Five strictly correlated electrons in a row of four model atoms

On a continuous line, the density ρ is a sum of normalized peaks, with weights 0.5 for exp(−|x|), 1 for exp(−|x − 6|), 1 for exp(−2|x − 8|) and 2.5 for exp(−3|x − 12|). Pairs at distance d repel with w = 1/(d + 1). V is the least mean repulsion of any plan, a joint distribution of the five positions with density ρ.

Bounds on the repulsion are rounded outwards (lower ones down, upper ones up), but the terms of a sum to the nearest. Gaps come from the printed numbers.

Let N(x) be the mean number to the left of x. For falling, convex w, Seidl's plan is optimal (Colombo, De Pascale and Di Marino): draw t uniformly from (0, 1), and put the electrons where N(x) = t, t + 1, t + 2, t + 3 and t + 4. It keeps the count in every interval as steady as whole numbers allow. Here the electrons' territories meet at x = 5.98, 8.07, 11.70 and 12.07.

To bound its energy, cut t into K equal slices. Since w is convex, a pair's mean repulsion in a slice is at least w at its mean distance (Jensen), and at most the chord of w there, drawn across all distances that the positions' ranges allow (w at the least, if they are unbounded). For K = 5, with the chords from unrounded positions:
t | ranges of the positions | mean positions | repulsion ≥ | ≤
0 to 0.2 | −∞ to −0.23, 5.98 to 6.44, 8.07 to 8.34, 11.70 to 11.81, 12.07 to 12.15 | −1.2281, 6.1984, 8.1931, 11.7548, 12.1107 | 0.1187 + 0.0960 + 0.0715 + 0.0697 + 0.3339 + 0.1525 + 0.1447 + 0.2192 + 0.2034 + 0.7375 ≥ 2.147 | 2.200
0.2 to 0.4 | −0.23 to 0.89, 6.44 to 7.05, 8.34 to 8.95, 11.81 to 11.89, 12.15 to 12.25 | 0.255, 6.739, 8.591, 11.851, 12.195 | 0.1336 + 0.1071 + 0.0794 + 0.0773 + 0.3506 + 0.1636 + 0.1549 + 0.2347 + 0.2172 + 0.7440 ≥ 2.262 | 2.290
0.4 to 0.6 | 0.89 to 4.42, 7.05 to 7.56, 8.95 to 11.17, 11.89 to 11.96, 12.25 to 12.38 | 2.65, 7.32, 10.19, 11.93, 12.31 | 0.1764 + 0.1171 + 0.0973 + 0.0938 + 0.2584 + 0.1783 + 0.1669 + 0.3650 + 0.3205 + 0.7246 ≥ 2.498 | 2.705
0.6 to 0.8 | 4.42 to 5.48, 7.56 to 7.86, 11.17 to 11.53, 11.96 to 12.01, 12.38 to 12.61 | 5.041, 7.720, 11.380, 11.986, 12.483 | 0.2718 + 0.1363 + 0.1259 + 0.1185 + 0.2146 + 0.1899 + 0.1735 + 0.6227 + 0.4755 + 0.6680 ≥ 2.996 | 3.035
0.8 to 1 | 5.48 to 5.98, 7.86 to 8.07, 11.53 to 11.70, 12.01 to 12.07, 12.61 to ∞ | 5.75, 7.97, 11.62, 12.04, 12.95 | 0.3106 + 0.1456 + 0.1372 + 0.1220 + 0.2151 + 0.1972 + 0.1672 + 0.7042 + 0.4292 + 0.5236 ≥ 2.951 | 3.202

Averaging over the slices, with the last upper bound standing for V in gap/V:
K | V ≥ | V ≤ | gap/V | time
1 | 2.38 | 4.93 | 98% | 0.02 s
2 | 2.56 | 3.05 | 19% | 0.02 s
5 | 2.5708 | 2.6864 | 4.5% | 0.05 s
20 | 2.5879 | 2.6011 | 0.51% | 0.2 s
100 | 2.58942 | 2.59084 | 0.055% | 0.8 s
500 | 2.589546 | 2.589746 | 0.0077% | 4 s

The dual certificate is the Kantorovich potential u, whose slope at x is the leftward force from the other electrons when one is at x. With u(−∞) = 0, uncertified and from unrounded positions:
x | ρ | N(x) | the others | u′ | u
−3 | 0.013 | 0.013 | 6.0, 8.1, 11.7, 12.1 | 0.02 | 0.31
−2 | 0.034 | 0.034 | 6.1, 8.1, 11.7, 12.1 | 0.03 | 0.34
−1 | 0.092 | 0.092 | 6.2, 8.2, 11.8, 12.1 | 0.03 | 0.37
0 | 0.25 | 0.251 | 6.6, 8.4, 11.8, 12.2 | 0.04 | 0.41
1 | 0.095 | 0.411 | 7.1, 9.0, 11.9, 12.3 | 0.05 | 0.45
2 | 0.043 | 0.475 | 7.3, 9.8, 11.9, 12.3 | 0.05 | 0.50
3 | 0.037 | 0.512 | 7.4, 10.6, 11.9, 12.3 | 0.07 | 0.56
4 | 0.073 | 0.563 | 7.5, 11.0, 11.9, 12.4 | 0.09 | 0.64
5 | 0.19 | 0.683 | 7.7, 11.4, 12.0, 12.5 | 0.12 | 0.74
6 | 0.52 | 1.009 | −3.4, 8.1, 11.7, 12.1 | 0.14 | 0.88
7 | 0.32 | 1.384 | 0.7, 8.9, 11.9, 12.2 | 0.16 | 1.03
8 | 1.1 | 1.932 | 5.8, 11.6, 12.1, 13.0 | 0.01 | 1.11
9 | 0.16 | 2.408 | 1.0, 7.1, 11.9, 12.2 | −0.01 | 1.08
10 | 0.037 | 2.485 | 2.2, 7.3, 11.9, 12.3 | 0.12 | 1.13
11 | 0.19 | 2.558 | 3.9, 7.5, 11.9, 12.3 | 0.38 | 1.37
12 | 3.8 | 3.749 | 5.3, 7.8, 11.5, 12.5 | −0.05 | 1.85
13 | 0.19 | 4.937 | 5.9, 8.0, 11.7, 12.1 | −0.49 | 1.24

Moving the peaks, with their shapes fixed (K = 200):
centres | V ≥ | V ≤
0, 3, 4, 6 | 3.4887 | 3.4898
0, 4.5, 6, 9 | 2.92682 | 2.92755
0, 9, 12, 18 | 2.20539 | 2.20600
0, 12, 16, 24 | 1.99012 | 1.99079